The lowest band of a two-dimensional electron in a reversing magnetic field

H = −∂²/∂x² + (−i∂/∂y − A(x))² acts in the continuum plane. The field B = A′ is 1 for x < 0, −2 for 0 < x < 1.5 and 1 for x > 1.5, and A(0) = 0. Enclose E, the bottom of the spectrum.

Bounds are rounded outwards (lower ones down, upper ones up), and the least values of G and the parabolas' minima are rounded down. Gaps come from the printed numbers.

Here A = x, −2x and x − 4.5 in turn. For ψ = e^(iky)f(x), the potential for f is (A − k)², with lowest level E(k). The commutator of the two velocities gives H ≥ −B ≥ −1. Keeping some kinetic energy, H ≥ −0.9775∂²/∂x² + 0.15B, a potential with steps 0.15, −0.3 and 0.15 whose spectrum starts above 0.062.

From above, take f = 9 + 16x − 4x² on −0.5 < x < 4.5, and 0 elsewhere.
x | ∫f² | ∫f′² | ∫Af² | ∫A²f²
−0.5 to 0 | 214/15 | 488/3 | −221/120 | 79/210
0 to 1.5 | 2574/5 | 168 | −19359/20 | 74358/35
1.5 to 4.5 | 5688/5 | 336 | −2268 | 34992/7
The best k is ⟨A⟩ ≈ −1.94268, with energy 0.4000 + 4.2742 − 3.7740, so E ≤ 0.901.

At k = −2, for any continuous F, expanding ∫(f′ + Ff)² ≥ 0 bounds E(k) by the least of G = F′ − F² + (A + 2)².
x | F | G | least
below −0.5 | 0.96 + 0.6x | 3.6784 + 2.848x + 0.64x² | 0.510
−0.5 to −0.25 | 0.02 − 1.28x | 2.7196 + 4.0512x − 0.6384x² | 0.534
−0.25 to 0 | −0.26 − 2.4x | 1.5324 + 2.752x − 4.76x² | 0.546
0 to 0.25 | −0.26 − 1.36x | 2.5724 − 8.7072x + 2.1504x² | 0.530
0.25 to 0.5 | −0.58 − 0.08x | 3.5836 − 8.0928x + 3.9936x² | 0.535
0.5 to 0.75 | −0.88 + 0.52x | 3.7456 − 7.0848x + 3.7296x² | 0.529
0.75 to 1 | −0.97 + 0.64x | 3.6991 − 6.7584x + 3.5904x² | 0.518
1 to 1.25 | −0.97 + 0.64x | 3.6991 − 6.7584x + 3.5904x² | 0.531
1.25 to 1.5 | −0.57 + 0.32x | 3.9951 − 7.6352x + 3.8976x² | 0.541
1.5 to 1.75 | −0.03 − 0.04x | 6.2091 − 5.0024x + 0.9984x² | 0.512
1.75 to 2 | −0.59 + 0.28x | 6.1819 − 4.6696x + 0.9216x² | 0.529
2 to 2.25 | −0.99 + 0.48x | 5.7499 − 4.0496x + 0.7696x² | 0.534
2.25 to 2.5 | −1.26 + 0.6x | 5.2624 − 3.488x + 0.64x² | 0.542
2.5 to 2.75 | −1.26 + 0.6x | 5.2624 − 3.488x + 0.64x² | 0.510
2.75 to 3 | −1.26 + 0.6x | 5.2624 − 3.488x + 0.64x² | 0.510
3 to 3.25 | −1.14 + 0.56x | 5.5104 − 3.7232x + 0.6864x² | 0.518
3.25 to 3.5 | −0.75 + 0.44x | 6.1275 − 4.34x + 0.8064x² | 0.540
above 3.5 | −2.71 + x | −0.0941 + 0.42x | 1.375
So E(−2) ≥ 0.510, against an uncertified estimate of 0.761.

Outside −5.5 ≤ k ≤ 2.5, |A − k| ≥ 2.5 for 0 ≤ x ≤ 1.5. Any zero of A − k then has 2.5 magnetic lengths of uniform field on each side. Cut out with Neumann ends, that oscillator starts above 0.98|B|, and the potential is higher everywhere else, so E(k) ≥ 0.98. In between, E(k) − k² is a minimum of functions linear in k, so it's concave and lies above its chords. Fine step potentials bound E(k) at each node:
k | E(k) ≥ | parabola below E back to the last node (rounded) | its minimum
−5.5 | 0.999 | – | –
−4.6 | 0.999 | k² + 10.1000k + 26.2990 | 0.796 at −5.05
−3.7 | 0.999 | k² + 8.3000k + 18.0190 | 0.796 at −4.15
−2.8 | 0.999 | k² + 6.5000k + 11.3590 | 0.796 at −3.25
−2.3 | 0.802 | k² + 4.7060k + 6.3358 | 0.799 at −2.35
−2 | 0.760 | k² + 4.1600k + 5.0800 | 0.753 at −2.08
−1.6 | 0.784 | k² + 3.6600k + 4.0800 | 0.731 at −1.83
−1.3 | 0.777 | k² + 2.8767k + 2.8267 | 0.757 at −1.44
−1.1 | 0.762 | k² + 2.3250k + 2.1095 | 0.758 at −1.16
−0.7 | 0.802 | k² + 1.9000k + 1.6420 | 0.739 at −0.95
0 | 0.999 | k² + 0.9814k + 0.9990 | 0.758 at −0.49
0.6 | 0.999 | k² − 0.6000k + 0.9990 | 0.909 at 0.30
1.2 | 0.999 | k² − 1.8000k + 1.7190 | 0.909 at 0.90
1.8 | 0.999 | k² − 3.0000k + 3.1590 | 0.909 at 1.50
2.5 | 0.999 | k² − 4.3000k + 5.4990 | 0.876 at 2.15
The weakest stretch, −2 to −1.6, gives E ≥ 0.731.

Finite elements at k = −1.989 give E ≤ 0.76062. Adding nodes where the bound is weakest, with each E(k) bounded to five places:
nodes | weakest k | lower | gap/max abs(B) | seconds
2 | −1.50 | −16 | 8.4 | 0.9
4 | −3.72 | −2.2 | 1.5 | 1
7 | −2.78 | 0.15 | 0.31 | 2
11 | 1.85 | 0.57 | 0.095 | 3
16 | −0.95 | 0.740 | 0.010 | 5
22 | −0.49 | 0.7589 | 8.6e-4 | 6
30 | −1.99 | 0.76049 | 6.5e-5 | 9
With 30 nodes, the parabolas stay above the unrounded upper bound outside [−2.02, −1.92] and [−1.04, −0.98], so any minimizing k lies there.

At k = −1.989, ⟨x⟩ ≈ 1.87, ⟨(A − k)²⟩ ≈ 0.449 and E″ ≈ 0.67, and the regions hold 0.0602, 0.2461 and 0.6937 of the state (uncertified). The band dips at least 0.239 below the bulk Landau level 1.